The dipole moment μ_z of NiF from energy bounds alone

NiF has a bond of 1.76 Å, with z pointing from Ni to F. Ĥ is the Coulomb Hamiltonian of 5 electrons (32 more are frozen) in 11 orbitals: 4π³ 9σ² of Hartree–Fock (ROHF) in def2-TZVP, and the 8 virtual combinations with the largest summed exchange integrals with them. Its rounded integrals define a finite-basis problem, not the continuum one. Energies are in mEh, with totals counted from E(ROHF) = −1606.289 Eh. The spin-averaged Fock levels are 4π −436/−71, 9σ −411 (73% on Ni), 10σ 3227, 5π 3272/3504, 11σ 5930, 6π 6001/6075 and 2δ 6091/6092. Percentages are uncertified weights of orbitals on atoms and, below, of vectors in excitations i → a of the ROHF determinant (only the largest are listed).

ψ is the lowest of 1365 ²B₁ states (in C₂v), and A is the dipole moment μ_z, Σqz over all charges q, about the centre of nuclear charge (in D). Operators are projected on these states. Enclose ⟨A⟩ in ψ from the concavity of the lowest energy of Ĥ + λA, using a sharp floor under the second level and these trial states, found anew at each λ in fixed orbitals: configuration interaction truncated by excitation rank. Bounds are rounded outwards. Widths are taken from the printed bounds; other table entries, intermediate steps and diagnostics use unrounded values.

As exceptions, the worked example's bounds on ⟨A⟩, its δ, each λ* and ratios quoted in the text come from the printed numbers. The Ritz bound U is rounded up, and Temple's L down.

Shell by shell, ROHF gives −6.35157 (frozen electrons) + 3×0.01304 (4π) − 2×0.06768 (9σ) ≈ −6.4478. A's spectrum lies between A₋ = −8.2 and A₊ = 6.6. With ψ as a trial state, the lowest ²B₁ level of Ĥ + λ(A + 6.4) obeys E₀(λ) ≤ E₀(0) + λ(⟨A⟩ + 6.4). So ⟨A⟩ is enclosed by a Ritz bound U ≥ E₀(0) and Temple's L = E − σ²/(β − E) ≤ E₀(±λ), where E and σ are a trial state's mean energy and spread. β is the second level (at λ = 0, 91% 9σ → 10σ) rounded down, and is proved by an untimed Cholesky factorization after lifting the lowest state. λ is in mEh per D.

CISD (125 functions) has U = −41.795. At λ = 50, L = −44.2365 − 53.591²/(2999 + 44.2365) ≈ −45.181, so ⟨A⟩ ≥ −6.4 + (−45.181 + 41.795)/50 ≈ −6.468. At λ = −50, L = −41.5598 − 55.790²/(2816 + 41.5598) ≈ −42.650, so ⟨A⟩ ≤ −6.4 + (−41.795 + 42.650)/50 ≈ −6.382.
λ | E | σ | β | L | ⟨A⟩
−200 | −55.005 | 77.1 | 2318 | −57.513 | ≤ −6.321
−100 | −43.618 | 60.8 | 2704 | −44.965 | ≤ −6.368
−50 | −41.560 | 55.8 | 2816 | −42.650 | ≤ −6.382
−20 | −41.432 | 54.0 | 2875 | −42.432 | ≤ −6.368
−10 | −41.569 | 53.6 | 2894 | −42.549 | ≤ −6.324
0 | −41.795 | 53.4 | 2913 | −42.759 | –
10 | −42.110 | 53.2 | 2931 | −43.062 | ≥ −6.527
20 | −42.512 | 53.1 | 2949 | −43.456 | ≥ −6.484
50 | −44.237 | 53.6 | 2999 | −45.181 | ≥ −6.468
100 | −48.801 | 56.2 | 3052 | −49.820 | ≥ −6.481
200 | −64.003 | 66.2 | 3089 | −65.392 | ≥ −6.518

Summed over excited states, the uncertified curvature −E₀″(0) is χ = 2×0.346²/5750 (70% 4π → 6π) + 2×0.570²/6050 (53% 9σ² → 4π 6π) + 2×1.41²/6077 (59% 4π → 6π) + 2×0.309²/6113 (92% 9σ → 2δ) + … ≈ 0.000890. If the uncertainty δ = U − L(0) = 0.964 and χ stayed constant, ±λ would give a width of 2δ/λ + χλ, which is least, 0.083, at λ* = √(1.928/0.000890) ≈ 47. Of the actual 0.086, rounding aside, about 53% comes from curvature, 38% from the errors of L and the rest from the error of U.

For each trial space, trying round λ in a range set by λ*, the excitation gap and A's spread, and with the width in units of 0.0210, the distance from ROHF's −6.4478 to the uncertified true −6.4268:
trial | dimension | ms each | δ | λ* | best λ tried | lower | upper | width
ROHF | 1 | <0.1 | 130 | 540 | 500, −200 | −7.2 | −5.4 | 86
CIS | 13 | 0.2 | 130 | 540 | 500, −200 | −6.9 | −5.5 | 67
CISD | 125 | 0.8 | 0.96 | 47 | ±50 | −6.468 | −6.382 | 4.1
CISDT | 533 | 15 | 0.66 | 39 | ±50 | −6.462 | −6.390 | 3.4
CISDTQ | 1113 | 120 | 0.0030 | 2.6 | ±2 | −6.4292 | −6.4243 | 0.23

From CISD to CISDTQ, δ shrinks 320-fold and the width 18-fold. The ROHF value, −6.447799, is first excluded by CISDTQ, and that proves that correlation in this space raises ⟨A⟩ by 0.0185 to 0.0235 D. ⟨A⟩ is negative, as ROHF is the first to prove, so that the F end is the negative one. Of the uncertified shift, 0.0210, changes of occupation (chiefly 4π −0.006, 9σ −0.004, 10σ +0.003 and 5π +0.005) supply 0.0203. The other 0.0007 is off-diagonal, A_pq times the density matrix, with its largest terms from 4π–5π (2×0.0866×0.00345 ≈ 0.00060), 9σ–10σ (2×0.0357×(−0.00380) ≈ −0.00027) and 4π–6π (2×0.610×8.34×10⁻⁵ ≈ 0.00010).

Varying Ni–F, with new orbitals but λ kept near its best value above, CISDTQ gives:
Ni–F | ROHF value | β − U | δ | λ | lower | upper
1.50 Å | −5.136 | 2591 | 0.0051 | ±5 | −5.1243 | −5.1177
1.76 Å | −6.448 | 2955 | 0.0030 | ±2 | −6.4292 | −6.4243
1.90 Å | −7.122 | 2784 | 0.00092 | ±2 | −7.1080 | −7.1052
2.10 Å | −8.109 | 2135 | 0.00044 | ±1 | −8.1436 | −8.1407

So ⟨A⟩ falls at each step from 1.50 Å to 2.10 Å.